Boundary terms in a cluster bound for the spinless t–V model on the square lattice at n = 1/2

Spinless fermions move on an infinite two-dimensional lattice. The bond vectors, in the lattice basis, are (1,0), (0,1). Each site has four bonds.

  H = Σ_bonds [−t T_ij + V q_i q_j],

with T_ij = c†_i c_j + h.c. and q_i = n_i − ½. Here t = 1 and V = 2. There are n = 1/2 fermions per site, and e is the ground-state energy per site.

Take the cluster 00 01 02 10 11 12 20 21, with sites numbered 1 to 8 in that order. Sites are named by position, so 10 is the site at (1,0). Which equalities between the means of equivalent operators raise its lower bound on e most, once the weights of H's own terms are optimized?

Bounds are rounded outwards (lower ones down, upper ones up). Gaps and percentages come from the printed numbers.

Averaging a ground state over the lattice's symmetries keeps its energy and gives equivalent terms equal means. So if a cluster operator h has the same total coefficient, for each type of term, as one cell of H, then e = ⟨h⟩, which is at least the lowest level λ of h over all sectors of particle number. Particle–hole symmetry makes a chemical potential unnecessary. A cluster's means refer to the lowest state of h, or to a mixture if there are several. The cluster has the bonds 12 14 23 25 36 45 47 56 58 78. Equal weights give
  h = −0.2(T_12 + T_14 + T_23 + T_25 + T_36 + T_45 + T_47 + T_56 + T_58 + T_78) + 0.4(q_1 q_2 + q_1 q_4 + q_2 q_3 + q_2 q_5 + q_3 q_6 + q_4 q_5 + q_4 q_7 + q_5 q_6 + q_5 q_8 + q_7 q_8),
and e ≥ −1.5063. The largest sector has 70 states. Some of the means that should agree are (uncertified)
  T_12 0.495, T_23 0.394, T_25 0.223, T_36 0.595, T_56 0.358;
  q_1 q_2 −0.181, q_2 q_3 −0.159, q_2 q_5 −0.148, q_3 q_6 −0.201, q_5 q_6 −0.161.
The optimized weights round to
  h = −0.24(T_12 + T_14)/2 − 0.2(T_23 + T_47)/2 − 0.71(T_25 + T_45)/2 − 0.22(T_36 + T_78)/2 − 0.63(T_56 + T_58)/2 − 0.05(q_1 q_2 + q_1 q_4)/2 + 0.32(q_2 q_3 + q_4 q_7)/2 + 2.44(q_2 q_5 + q_4 q_5)/2 − 0.34(q_3 q_6 + q_7 q_8)/2 + 1.63(q_5 q_6 + q_5 q_8)/2.
With 0, 1, 2, … fermions the lowest levels are about 1.00, −1.29, −1.349, −1.390, −1.389, −1.390, −1.349, −1.29, 1.00. The proved minimum gives e ≥ −1.3899. A separate certificate, not shown, has less rounded coefficients, and its own minimum over all particle numbers gives −1.3891.

Upper bounds come from trial states. Uncorrelated sites, filled at random, have energy 0. A Hartree–Fock state in a doubled cell (densities that differ by up to 0.84 on equivalent sites) gives e ≤ −1.2891. Separate strips holding 9/10 of the bonds, in matrix-product states of bond dimension 50, give e ≤ −1.1966. A gap is the distance from a lower bound to −1.2891, relative to the energy 1.2891 gained over the uncorrelated sites.

If operators F and G are equivalent in the lattice, a multiple of F − G may be added to h, and the best one forces ⟨F⟩ = ⟨G⟩. Below, operators are averaged over the permutations generated by (2 4)(3 7)(6 8). For the five types of operator whose means disagree most, among simple ones on up to three orbitals, imposing just the most violated relation gives
  T_27 − T_16, with mean 0.111: e ≥ −1.3862;
  q_3 T_48 − q_1 T_68, with mean 0.056: e ≥ −1.3779;
  q_2 T_68 − q_6 T_48, with mean 0.038: e ≥ −1.3847;
  q_1 T_26 − q_3 T_68, with mean 0.037: e ≥ −1.3796;
  q_3 T_26 − q_5 T_68, with mean 0.033: e ≥ −1.3848.
Each step below makes such trials and keeps the best, reoptimizing all coefficients. An arrow is a translation, and ~ another symmetry.
step | F | G | their sites | ⟨F⟩, ⟨G⟩ before | both after | lower bound | its rise as a share of the starting gap
1 | q_3 T_48 | q_1 T_68 | 02 10 21 ~ 00 12 21 | 0.026, −0.030 | 0.014 | −1.3779 | 11%
2 | q_6 q_8 | q_3 q_5 | 12 21 → 02 11 | 0.162, 0.129 | 0.133 | −1.3693 | 8.6%
3 | q_1 T_26 | q_6 T_57 | 00 01 12 ~ 12 11 20 | 0.069, 0.044 | 0.054 | −1.3666 | 2.7%
4 | q_6 T_35 | q_5 T_68 | 12 02 11 ~ 11 12 21 | −0.025, −0.041 | −0.028 | −1.3644 | 2.2%
5 | q_1 T_28 | q_3 T_28 | 00 01 21 ~ 02 01 21 | 0.021, −0.003 | 0.008 | −1.3622 | 2.2%
6 | q_6 T_28 | q_2 T_46 | 12 01 21 ~ 01 10 12 | 0.016, 0.006 | 0.012 | −1.3612 | 1.0%
7 | q_2 q_6 | q_6 q_8 | 01 12 ~ 12 21 | 0.145, 0.138 | 0.141 | −1.3602 | 1.0%
8 | q_2 T_15 | q_5 T_26 | 01 00 11 ~ 11 01 12 | −0.025, −0.034 | −0.031 | −1.3589 | 1.3%
9 | q_6 T_13 | q_3 T_46 | 12 00 02 ~ 02 10 12 | 0.021, 0.002 | 0.009 | −1.3584 | 0.5%

At step 2 the largest mismatch, 0.160 between T_38 and T_16, would have gained 0.0035, against 0.0086 for the one kept.

Optimizing the weights of H's terms imposes 8 relations and gives −1.3891. Whole families add to that:
family | more relations | lower bound | share of that gap closed
+ q_k T_ij | 26 | −1.3606 | 29%
+ q_i q_j | 7 | −1.3785 | 11%
+ T_ij | 2 | −1.3861 | 3.0%
+ the families on up to two orbitals together | 9 | −1.3732 | 16%
+ the families on up to three orbitals together | 35 | −1.3512 | 38%
The single families' largest mismatches at the optimized weights are q_3 T_48 0.026 against q_1 T_68 −0.030; q_6 q_8 0.152 against q_3 q_5 0.127; T_27 −0.147 against T_16 −0.258.
The last row took 1 s from a warm start, and the nine chosen relations reach 81% of its gain over their starting point.

The gap 0.0621 of the best bound splits among the terms of H by the difference of their uncertified means:
term | coefficient per site | mean in the bound | in the best trial state | part of the gap
T_ij | −2 | 0.33467 | 0.25627 | 0.157
q_i q_j | 4 | −0.17046 | −0.19414 | −0.095

Result: −1.3512 ≤ e ≤ −1.2891, a gap of 4.8%. The lower bound comes from adding the families on up to three orbitals together, by a separate certificate that is not shown.